Slowest relaxation of a stirred mixture of 4 species

N particles react by
A + B ⇌ A + C, k = 1 forward, 1 back
A + C ⇌ 2B, k = 2 forward, 3 back
A + D ⇌ B + D, k = 2 forward, 3 back
A + D ⇌ C + D, k = 2 forward, 3 back
2B ⇌ B + C, k = 2 forward, 2 back
B + C ⇌ 2C, k = 1 forward, 1 back
at rates k·nn′/N, or k·n(n − 1)/N for like reactants. Bound the master equation's least nonzero decay rate Δ, over all compositions, as N → ∞.

All bounds are rounded outwards (lower ones down, upper ones up). The percentage width comes from the printed bounds.

Write dp/dt = −Hp/N. Detailed balance holds at A:B:C:D = 3:2:2:2, so H is similar to a sum of positive terms hᵢⱼ, one for each pair of particles. It conserves n(D). Two particles: H = [[1,−1,0,0,0], [−1,3,−6,0,0], [0,−2,10,−2,0], [0,0,−4,3,−2], [0,0,0,−1,2]] on AB,AC,BB,BC,CC; H = [[4,−3,−3], [−2,3,0], [−2,0,3]] on AD,BD,CD; and H = 0 on any other pair. So a pair term has norm at most 12.205.

Upper bounds. The fractions obey a′ = −2ac − 4ad + 3b² + 3bd + 3cd, b′ = −ab + 5ac + 2ad − 8b² + bc − 3bd + c², c′ = ab − 3ac + 2ad + 5b² − bc − c² − 3cd, d′ = 0. Near an equilibrium, linear observables are eigenfunctions up to an error of order 1/√N, so each nonzero eigenvalue x of the linearized dynamics is at least Δ. Among the species present, its matrix is minus the Jacobian. For absent species it is instead minus the rate matrix of one such particle in that background, which counts as lost when a reaction leaves two of them. A search for equilibria with low x gave these examples. By composition A:B:C:D,
1:0:0:0 has [[0,0,0,0], [0,1,−1,0], [0,−1,3,0], [0,0,0,4]], x(x − 4)(x² − 4x + 2) = 0, so Δ ≤ 2 − √2 ≤ 0.5858.
0:0:0:1 has [[4,−3,−3,0], [−2,3,0,0], [−2,0,3,0], [0,0,0,0]], x²(x − 3)(x − 7) = 0, so Δ ≤ 3.
3:2:2:0 has [[4,−12,6,0], [−8,33,−21,0], [4,−21,15,0], [0,0,0,0]]/7, x²(7x² − 52x + 18) = 0, so Δ ≤ (26 − 5√22)/7 ≤ 0.36399.
9:6:6:1 has [[16,−39,15,0], [−26,102,−63,0], [10,−63,48,0], [0,0,0,0]]/22, x²(484x² − 3652x + 2163) = 0, so Δ ≤ (83 − √4726)/22 ≤ 0.6480.
3:2:2:2 has [[4,−6,0,0], [−4,13,−7,0], [0,−7,7,0], [0,0,0,0]]/3, x²(9x² − 72x + 98) = 0, so Δ ≤ (12 − √46)/3 ≤ 1.740.
3:2:2:4 has [[20,−24,−6,0], [−16,45,−21,0], [−4,−21,27,0], [0,0,0,0]]/11, x²(121x² − 1012x + 1806) = 0, so Δ ≤ (46 − √310)/11 ≤ 2.582.

Lower bounds. H² sums products of pair terms that coincide (≥ 0), share one particle (T) or are disjoint (R ≥ 0). If T + tR ≥ κH for n particles and some fixed t, averaging over the n-subsets of N particles gives T + tR(n − 3)/(N − 3) ≥ κH(N − 2)/(n − 2). For large N the left side is at most H², so Δ ≥ κ/(n − 2). For n = 3, κ is the least generalized eigenvalue away from the zero mode. On the classes of connected states on which H acts:
AAB,AAC,ABB,ABC,ACC,BBB,BBC,BCC,CCC: H = [[2,−2,0,0,0,0,0,0,0], [−2,6,−6,0,0,0,0,0,0], [0,−4,12,−3,0,0,0,0,0], [0,0,−6,7,−4,−18,0,0,0], [0,0,0,−2,8,0,−6,0,0], [0,0,0,−2,0,30,−4,0,0], [0,0,0,0,−4,−12,16,−6,0], [0,0,0,0,0,0,−6,8,−6], [0,0,0,0,0,0,0,−2,6]], T = [[4,−8,6,0,0,0,0,0,0], [−8,20,−30,6,0,0,0,0,0], [4,−20,62,−27,8,36,0,0,0], [0,8,−54,68,−42,−432,66,0,0], [0,0,8,−21,46,108,−66,12,0], [0,0,8,−48,24,624,−132,20,0], [0,0,0,22,−44,−396,206,−82,24], [0,0,0,0,8,60,−82,68,−54], [0,0,0,0,0,0,8,−18,30]], κ = −0.1539
AAD,ABD,ACD,BBD,BCD,CCD: H = [[8,−3,−3,0,0,0], [−4,8,−1,−6,−3,0], [−4,−1,10,−6,−3,−6], [0,−2,−2,16,−2,0], [0,−2,−2,−4,9,−2], [0,0,−2,0,−1,8]], T = [[32,−24,−30,36,18,18], [−32,50,10,−90,−15,12], [−40,10,78,−60,−27,−60], [16,−30,−20,138,−18,12], [16,−10,−18,−36,54,−24], [8,4,−20,12,−12,42]], 812κ⁵ − 22393κ⁴ + 222063κ³ − 938878κ² + 1495956κ − 499428 = 0, κ = 0.4462
ADD,BDD,CDD: H = [[8,−6,−6], [−4,6,0], [−4,0,6]], T = [[56,−42,−42], [−28,30,12], [−28,12,30]], (κ − 3)(κ − 7) = 0, κ = 3
That proves nothing.
For n = 4, t = 1, κ is the least generalized eigenvalue away from the zero mode. On the classes of connected states on which H acts:
the 14 states connected to AAAB: κ = −0.1345
the 10 states connected to AAAD: κ = 1.048
AADD,ABDD,ACDD,BBDD,BCDD,CCDD: H = [[16,−6,−6,0,0,0], [−8,15,−1,−12,−6,0], [−8,−1,17,−6,−6,−12], [0,−4,−2,22,−2,0], [0,−4,−4,−4,15,−2], [0,0,−4,0,−1,14]], T + R = [[240,−138,−150,108,72,72], [−184,258,56,−336,−108,24], [−200,56,314,−120,−132,−276], [48,−112,−40,372,−24,24], [64,−72,−88,−48,204,−24], [32,8,−92,24,−12,180]], κ = 5.531
ADDD,BDDD,CDDD: H = [[12,−9,−9], [−6,9,0], [−6,0,9]], T + R = [[168,−126,−126], [−84,90,36], [−84,36,90]], (κ − 6)(κ − 14) = 0, κ = 6
That proves nothing.

Lower bounds on Δ as n grows. Knabe's version uses only the n-particle gap ε and the pair term's norm, and the other columns are κ/(n − 2):
n | largest matrix | gap ε of H ≥ | Knabe (ε − 12.205)/(n − 2) | t = 0 | t = 1 | t = 100 | seconds
3 | 9 | 0.9784 | none | fails (≈ −0.15) | fails (≈ −0.15) | fails (≈ −0.15) | 0.02
4 | 14 | 1.143 | none | fails (≈ −0.088) | fails (≈ −0.067) | 0.128 | 0.03
5 | 20 | 1.322 | none | fails (≈ −0.050) | fails (≈ −0.010) | 0.224 | 0.04
7 | 35 | 1.758 | none | fails (≈ −0.0082) | 0.0675 | 0.322 | 0.07
10 | 65 | 2.617 | none | 0.0228 | 0.148 | 0.3582 | 0.1
15 | 135 | 4.443 | none | 0.0466 | 0.245 | 0.3627 | 0.4
25 | 350 | 8.216 | none | 0.0651 | 0.317 | 0.36331 | 3

So 0.36331 ≤ Δ ≤ 0.36399, a width of 0.19% of the upper bound. A worst state (uncertified) at n = 25, t = 100 has mean composition 43:28:29:≈0%, against 43:29:29:0% (100% in all before rounding) for the best equilibrium above.